Ising model on the simple cubic lattice, with J₁, J₂, W and h

The infinite simple cubic lattice consists of the integer points (x, y, z), with metric R² = x² + y² + z². Each site has a spin σ = ±1, and H = Σ J σᵢσⱼ + Σ W σᵢσⱼσₖ − Σ h σᵢ, counting each pair once, with couplings labelled by symmetry class. W acts on every image of the right triangle (0,0,0), (1,0,0), (0,1,0) (12 per site).

class | R² | example | pairs per site
1 | 1 | (0,0,0) to (1,0,0) | 3
2 | 2 | (0,0,0) to (1,1,0) | 6

Bound the ground-state energy per site, E₀, for (J₁, J₂, W, h) = (20, 10, −11, 2), (5, 2, 1, 5), (3, 1, 1, 2), (5, 1, 1, 5) and (−10, 1, −1, 1).

With spatial averages M = ⟨σ⟩, C = ⟨σᵢσⱼ⟩ and T = ⟨σᵢσⱼσₖ⟩, the energy per site is E = 3J₁C₁ + 6J₂C₂ + 12WT − hM. An inequality that holds in every state of a small cluster can be averaged over all the cluster's symmetry images. That makes it a linear constraint on these moments in any configuration, periodic or not. Below, a, b, c, … are the values on a cluster's sites, in order, and brackets give the classes of their pairs. Each step adds a constraint that the last optimum violates, and minimizes E again. The steps were picked from a wider search, with the final certificate known.

For (20, 10, −11, 2), E = −2M + 60C₁ + 60C₂ − 132T. Term by term, E ≥ −254 at the moments (M, C₁, C₂, T) = (1, −1, −1, 1).
On the pair a (0,0,0), b (1,1,0) [in class 2], L₁ = ⟨(1−a)(1−b)⟩ = 1 − 2M + C₂ ≥ 0. It was −2 at the last optimum; now linear programming gives E ≥ −252 at (0, −1, −1, 1).
On the right triangle a (0,0,0), b (1,0,0), c (0,1,0) [ab, ac in class 1; bc in 2], ⟨(a+b+c)²⟩ = 3 + 4C₁ + 2C₂ ≥ 1, as the sum is odd, so L₂ = 1 + 2C₁ + C₂ ≥ 0. It was −2; now E ≥ −192 at (0, 0, −1, 1).
On (1,0,0), (0,1,0), (0,0,1) [all pairs in class 2], (a+b+c)² ≥ 1 gives L₃ = 1 + 3C₂ ≥ 0. It was −2; now E ≥ −518/3 at (1/3, −1/3, −1/3, 1).
On the square a (0,0,0), b (1,0,0), c (0,1,0), d (1,1,0), add these lines, whose means follow the arrows:
  −(a + b + c + d) → −4M
  2(ab + ac + bd + cd) → 8C₁
  2(ad + bc) → 4C₂
  −3(abc + abd + acd + bcd) → −12T
Over 2⁴ states the least sum is −4, so L₄ = 1 − M + 2C₁ + C₂ − 3T ≥ 0. It was −10/3; now E ≥ −110 at (−1, 2/3, −1/3, 1).
On (0,0,0), (1,0,0) [in class 1], L₅ = ⟨(1+a)(1+b)⟩ = 1 + 2M + C₁ ≥ 0. It was −1/3; now E ≥ −1594/15 at (−13/15, 11/15, −1/3, 1).
On (0,0,0), (1,0,0), (0,1,0) [ab, ac in 1; bc in 2; abc in T], L₆ = ⟨(1−a)(1+b)(1+c)⟩ = 1 + M − 2C₁ + C₂ − T ≥ 0. It was −8/3; now E ≥ −1006/15 at (−7/15, −1/15, −1/3, 1/3).
On the sites of L₆, L₇ = ⟨(1+a)(1+b)(1+c)⟩ = 1 + 3M + 2C₁ + C₂ + T ≥ 0. It was −8/15; now E ≥ −65 at (−1/2, 0, 0, 1/2).
The certificate is E + 65 = (319/8)L₄ + 5L₅ + (65/4)L₆ + (31/8)L₇, in which no term is negative. From above, a search of periodic cells suggests σ = +1 only at (0,0,0), with periods (1,1,1), (1,−1,1), (−1,1,1) (4-site cell). Per cell 6 of 12 and 12 of 24 pairs are antiparallel, which matches the optimum, so E₀ = −65.
Relative to the ordering energy (a uniformly random configuration’s energy minus this one’s), 65, the gap went 291%, 288%, 195%, 166%, 69%, 63%, 3.2%, 0, and dropping one constraint reopens it to 166% (L₄), 7.7% (L₅), 63% (L₆) or 3.2% (L₇). The simpler choice of σ = −1 only where y + z ≡ 0 mod 2 (2-site cell) has moments (0, −1/3, −1/3, 0), so the certificate's nonzero terms are L₅ = 2/3 and L₆ = 4/3, and it lies 5·(2/3) + (65/4)·(4/3) = 25 above the lower bound.

For (5, 2, 1, 5), E = −5M + 15C₁ + 12C₂ + 12T. With L₁ to L₇, E ≥ −68/3 at (1/3, −1/3, −1/3, −1).
On the square a (0,0,0), b (1,0,0), c (0,1,0), d (1,1,0) [ab, ac, bd, cd in 1; ad, bc in 2], ⟨(a+b+c+d−1)²⟩ = 5 − 8M + 8C₁ + 4C₂ ≥ 1, so L₈ = 1 − 2M + 2C₁ + C₂ ≥ 0. It was −2/3; now E ≥ −19 at (1/5, −2/15, −1/3, −1).
On the regular tetrahedron a (0,0,0), b (1,1,0), c (1,0,1), d (0,1,1) [all pairs in class 2], ⟨(a+b+c+d−1)²⟩ = 5 − 8M + 12C₂ ≥ 1, so L₉ = 1 − 2M + 3C₂ ≥ 0. It was −2/5; now E ≥ −92/5 at (1/5, −1/5, −1/5, −1).
On the sites of L₄, add:
  a + b + c + d → 4M
  2(ab + ac + bd + cd) → 8C₁
  2(ad + bc) → 4C₂
  3(abc + abd + acd + bcd) → 12T
Over 2⁴ states the least sum is −4, so L₁₀ = 1 + M + 2C₁ + C₂ + 3T ≥ 0. It was −12/5; now E ≥ −9 at (0, −1/3, −1/3, 0).
The certificate is E + 9 = (1/2)L₃ + (7/2)L₈ + L₉ + 4L₁₀. Take σ = −1 only where y + z ≡ 0 mod 2 (2-site cell). Per cell 4 of 6 and 8 of 12 pairs are antiparallel, which matches the optimum, so E₀ = −9.
Relative to the ordering energy, 9, the gap went 152%, 111%, 104%, 0, and dropping one constraint reopens it to 33% (L₈), 7.4% (L₉) or 104% (L₁₀). Dropping just L₃ costs nothing. For general couplings the multipliers are (2J₁ + 4J₂ − 12W − h)/2 on L₃, (3J₁ − 8W)/2 on L₈, (12W + h − 3J₁)/2 on L₉ and 4W on L₁₀. Varying h alone, the proof holds for 3 ≤ h ≤ 6. Above 6 the structure is beaten by σ = −1 only at (0,0,0), with periods (1,1,1), (1,−1,1), (−1,1,1) (4-site cell), with moments (1/2, 0, 0, −1/2).

For (3, 1, 1, 2), E = −2M + 9C₁ + 6C₂ + 12T. With L₁ to L₁₀, E ≥ −8 at (1, 0, 1, −1).
On the sites of L₅, L₁₁ = ⟨(1−a)(1−b)⟩ = 1 − 2M + C₁ ≥ 0. It was −1; now E ≥ −7 at (5/7, 3/7, 3/7, −1).
The certificate is E + 7 = 2L₁ + 4L₁₀ + L₁₁. Take σ = −1 only at (0,0,0), with periods (1,1,1), (1,−1,1), (−1,1,1) (4-site cell). Per cell 6 of 12 and 12 of 24 pairs are antiparallel, and the moments are (1/2, 0, 0, −1/2), so E₀ = −7.
Relative to the ordering energy, 7, the gap went 14%, 0, and dropping one constraint reopens it to 10% (L₁), 120% (L₁₀) or 14% (L₁₁). The simpler choice of σ = −1 only where y + z ≡ 0 mod 2 (2-site cell) has moments (0, −1/3, −1/3, 0), so the certificate's nonzero terms are L₁ = 2/3 and L₁₁ = 2/3, and it lies 2·(2/3) + 2/3 = 2 above the lower bound.

For (5, 1, 1, 5), E = −5M + 15C₁ + 6C₂ + 12T. With L₁ to L₁₁, E ≥ −9 at (0, −1, 1, 0).
The certificate is E + 9 = (5/2)L₈ + 4L₁₀ + 2L₁₁ + (1/2)(1 − C₂). Take σ = −1 only where x + y + z ≡ 0 mod 2 (2-site cell, rock-salt order). Per cell 6 of 6 and 0 of 12 pairs are antiparallel, which matches the optimum, so E₀ = −9.
Relative to the ordering energy, 9, dropping one constraint reopens the gap to 9.5% (L₈), 104% (L₁₀) or 22% (L₁₁). As C₁ = −1 + L₈ − L₁₁ + (1 − C₂), and C₁ ≥ −1 always, any configuration within ε of E₀ has −1 ≤ C₁ ≤ −1 + 2ε.

For (−10, 1, −1, 1), E = −M − 30C₁ + 6C₂ − 12T. With L₁ to L₁₁, E ≥ −37 at (1, 1, 1, 1).
The certificate is E + 37 = (7/3)L₁ + (11/3)L₆ + (68/3)(1 − C₁) + (25/3)(1 − T). Take σ = +1 everywhere. Per cell 0 of 3 and 0 of 6 pairs are antiparallel, which matches the optimum, so E₀ = −37.
Relative to the ordering energy, 37, dropping one constraint reopens the gap to 18% (L₆). Dropping just L₁ costs nothing. For general couplings the multipliers are (6J₂ + h)/3 on L₁, (12J₂ − h)/3 on L₆, (2h − 9J₁ − 24J₂)/3 on (1 − C₁) and (h − 12J₂ − 36W)/3 on (1 − T). Varying h alone, the proof holds for −6 ≤ h ≤ 12.

The searches whose results were kept took 2 s.